Exactly solvable pieces for the spin-1/2 Heisenberg model on the pendant-spin hexaboride net, J = (1, 1, 1)

Spins 1/2 sit on the infinite hexaboride net with one extra site hanging from every site. Its 3D cell has twelve sites (A1 to A6, B1 to B6), and A5(1,0,0) is A5 shifted by (1,0,0) cells. Each cell's 21 bonds form three symmetry classes:
class 1, J₁ = 1: A1–A2, A1–A3, A1–A4, A1–A6, A2–A3, A2–A4, A2–A5, A3–A5, A3–A6, A4–A5, A4–A6, A5–A6 (making octahedra)
class 2, J₂ = 1: A1–A5(1,0,0), A2–A6(0,−1,0), A3–A4(0,0,−1) (making dimers)
class 3, J₃ = 1: A1–B1, A2–B2, A3–B6, A4–B5, A5–B4, A6–B3 (to the pendant sites, making dimers)
H = Σ J Sᵢ·Sⱼ counts each bond once, with ħ = 1. Bound the ground-state energy per site, e.

Decimal bounds are rounded outwards (lower ones down, upper ones up). Gaps and percentages come from the printed numbers.

Let cₖ be the mean of ⟨S·S⟩ over class k. The classes have 1, 1/4 and 1/2 bonds per site, so e = c₁ + (1/4)c₂ + (1/2)c₃. An operator inequality on a small piece, averaged over its symmetry copies, constrains c₁, c₂ and c₃ in any state. Minimizing e under such constraints gives a lower bound. A piece's sites are numbered as listed, and a sum of spins shares its letter with its quantum number.

Single bonds allow −3/4 ≤ c₁, c₂, c₃ ≤ 1/4, so e ≥ −21/16, with the optimum c = (−3/4, −3/4, −3/4).

Stars.
(a) On the three-arm star {A1, A2, B1, A5(1,0,0)}, K = S₂+S₃+S₄ and T = S₁+K give S₁·K = (1/2)T(T+1) − (1/2)K(K+1) − 3/8, with minimum −5/4 at (K, T) = (3/2, 1) (next −3/4 at (1/2, 0), then 1/4 at (1/2, 1)). Its bonds 1–2 (class 1), 1–4 (class 2) and 1–3 (class 3) give c₁ + c₂ + c₃ ≥ −5/4, which the last optimum's −9/4 violates.
(b) On the four-arm star {A1, A2, A3, A4, B1}, K = S₂+S₃+S₄+S₅ and T = S₁+K give S₁·K = (1/2)T(T+1) − (1/2)K(K+1) − 3/8, with minimum −3/2 at (K, T) = (2, 3/2) (next −1 at (1, 1/2), then 0 at (0, 1/2)). Its bonds 1–2, 1–3, 1–4 (class 1) and 1–5 (class 3) give 3c₁ + c₃ ≥ −3/2, which the last optimum's −3 violates.
By (a) and (b), e = (1/4)(c₁ + c₂ + c₃) + (1/4)(3c₁ + c₃) ≥ −5/16 − 3/8 = −11/16, now at c = (−1/4, −1/4, −3/4).

Simplices.
(c) On the triangle {A1, A2, A4}, T = S₁+S₂+S₃ gives S₁·S₂ + S₁·S₃ + S₂·S₃ = (1/2)T(T+1) − 9/8, with minimum −3/4 at T = 1/2 (next 3/4 at 3/2). Its three bonds of class 1 give 3c₁ ≥ −3/4, which the last optimum's −3/4 just meets.
They gain nothing, as c = (−1/4, −1/4, −3/4) still satisfies the one inequality kept for these pieces.

Complete multipartite pieces gain nothing, as c = (−1/4, −1/4, −3/4) still satisfies the one inequality kept for these pieces: 8c₁ ≥ −2, from equal weights on the square pyramid {A1, A2, A6, A3, A4}.

Pieces with weighted inner bonds.
(d) On the tailed triangle {A1, B1, A2, A3}, K = S₃+S₄, L = S₂+K and T = S₁+L give 2S₁·L + S₃·S₄ = T(T+1) − L(L+1) + (1/2)K(K+1) − 3/2, with minimum −9/4 at (K, L, T) = (0, 1/2, 0) and (1, 3/2, 1) (next −5/4 at (1, 1/2, 0)). Its bonds 1–3, 1–4, 3–4 (class 1) and 1–2 (class 3), counted with their weights, give 5c₁ + 2c₃ ≥ −9/4, which the last optimum's −11/4 violates.
(e) On the 5-site piece {A1, B1, A5(1,0,0), A2, A3}, K = S₄+S₅, L = S₂+S₃+K and T = S₁+L give 2S₁·L + S₄·S₅ = T(T+1) − L(L+1) + (1/2)K(K+1) − 3/2, with minimum −11/4 at (K, L, T) = (0, 1, 1/2) and (1, 2, 3/2) (next −7/4 at (1, 1, 1/2)). Its bonds 1–4, 1–5, 4–5 (class 1), 1–3 (class 2) and 1–2 (class 3), counted with their weights, give 5c₁ + 2c₂ + 2c₃ ≥ −11/4, which the last optimum's −13/4 violates.
By c₃ ≥ −3/4, (d) and (e), e = (1/10)c₃ + (3/40)(5c₁ + 2c₃) + (1/8)(5c₁ + 2c₂ + 2c₃) ≥ −3/40 − 27/160 − 11/32 = −47/80, now at c = (−3/20, −1/4, −3/4).

Trial states give upper bounds.
Point the spins in a plane, with A1 at 0°, A2 at 120°, A3 at 240°, A4 at 240°, A5 at 0°, A6 at 120°, B1 at 180°, B2 at 300°, B3 at 300°, B4 at 180°, B5 at 60°, B6 at 60°, and turn them by 180°, 180° and 180° per cell along the three axes. Then c₁ = (1/4)cos 120°, c₂ = (1/4)cos 180° and c₃ = (1/4)cos 180°, so e ≤ −5/16 = −0.3125.
Put A3, A4, A6, B1, B2 and B4 down and A1, A2, A5, B3, B5 and B6 up, reversing with each step along the first or third axis. Then 8 of 12, 3 of 3 and 6 of 6 bonds are antiparallel, so c = (−1/12, −1/4, −1/4) and e ≤ −13/48 < −0.2708.
On each antiparallel bond, with i up and j down, now apply exp(−2iθ SˣᵢSʸⱼ), and write s = sin θ, u = cos θ. These gates commute, and a partner of spin S shortens a site's mean spin by u^(2S). Summing 2S over a site's partners gives m = 5 (A1, A3, A4, A5), 4 (A2, A6) and 1 (B1, B2, B3, B4, B5, B6). With g = uᵐ⁻¹, a gated bond's ⟨S·S⟩ is multiplied by gᵢgⱼ + s(gᵢ + gⱼ), and any other's by u^(2S) for each partner that its ends don't share:
  c₁ = (1/12)u⁵ − (1/12)u⁷ − (1/12)u⁸ − (1/12)su³ − (1/4)su⁴
  c₂ = −(1/12)u⁶ − (1/6)u⁸ − (1/6)su³ − (1/3)su⁴
  c₃ = −(1/12)u³ − (1/6)u⁴ − (1/4)s − (1/12)su³ − (1/6)su⁴
At s = 0.31, c ≈ (−0.1349, −0.3016, −0.3497) and e ≤ −0.3851.
Or isolate the bonds {A1, B1}, {A2, B2}, {A3, B6}, {A4, B5}, {A5, B4} and {A6, B3}, repeated in every cell. Rotation-averaged ground states make all other bonds vanish. So e ≤ (−6 × 3/4)/12 = −3/8 = −0.375.

Each row keeps the pieces above it, except in the last column. Gaps run from the exact fractions above to the −0.3851 of the gated state, relative to its magnitude.
pieces added | inequalities kept for these pieces (the strongest for each left side) | e ≥ | gap | e ≥ from these and single bonds
single bonds | 6 | −1.3125 | 241% | −1.3125
stars | 13 | −0.6875 | 79% | −0.6875
simplices | 1 | −0.6875 | 79% | −0.8125
complete multipartite pieces | 1 | −0.6875 | 79% | −0.8125
pieces with weighted inner bonds | 28 | −0.5875 | 53% | −0.5875
The last column also rests on:
  for simplices, e = (1/4)c₂ + (1/2)c₃ + (1/3)(3c₁) ≥ −3/16 − 3/8 − 1/4 = −13/16
  for complete multipartite pieces, e = (1/4)c₂ + (1/2)c₃ + (1/8)(8c₁) ≥ −3/16 − 3/8 − 1/4 = −13/16
Of the inequalities kept in all rows together, 37 aren't printed above, as no bound in the table needs them.

So −0.5875 ≤ e ≤ −0.3851. The gated state leaves slack 0.4003 in c₃ ≥ −3/4, 0.8761 in (d) and 0.7729 in (e). Multiplied by 1/10, 3/40 and 1/8, that is 20%, 32% and 48% of the gap of 0.2024. With e ≤ −0.3851, single bonds and the lettered inequalities force −0.250 ≤ c₁ ≤ 0.154; c₃ ≤ 0.105.

Varying J₃ alone also uses:
  10c₁ + 2c₂ ≥ −3, from weights 2 (1–2, 1–3, 1–4, 1–5, 1–6) and 1 (3–4, 5–6) on the 6-site piece {A1, A5(1,0,0), A2, A4, A3, A6}
  10c₁ + 2c₂ + 2c₃ ≥ −7/2, from weights 2 (1–2, 1–3, 1–4, 1–5, 1–6, 1–7) and 1 (4–5, 6–7) on the 7-site piece {A1, B1, A5(1,0,0), A2, A4, A3, A6}
The bound is then a broken line:
J₃ | optimal c | e ≥
0 to 1/2 | (−3/20, −3/4, −1/4) | −27/80 − (1/8)J₃
1/2 to 2 | (−3/20, −1/4, −3/4) | −17/80 − (3/8)J₃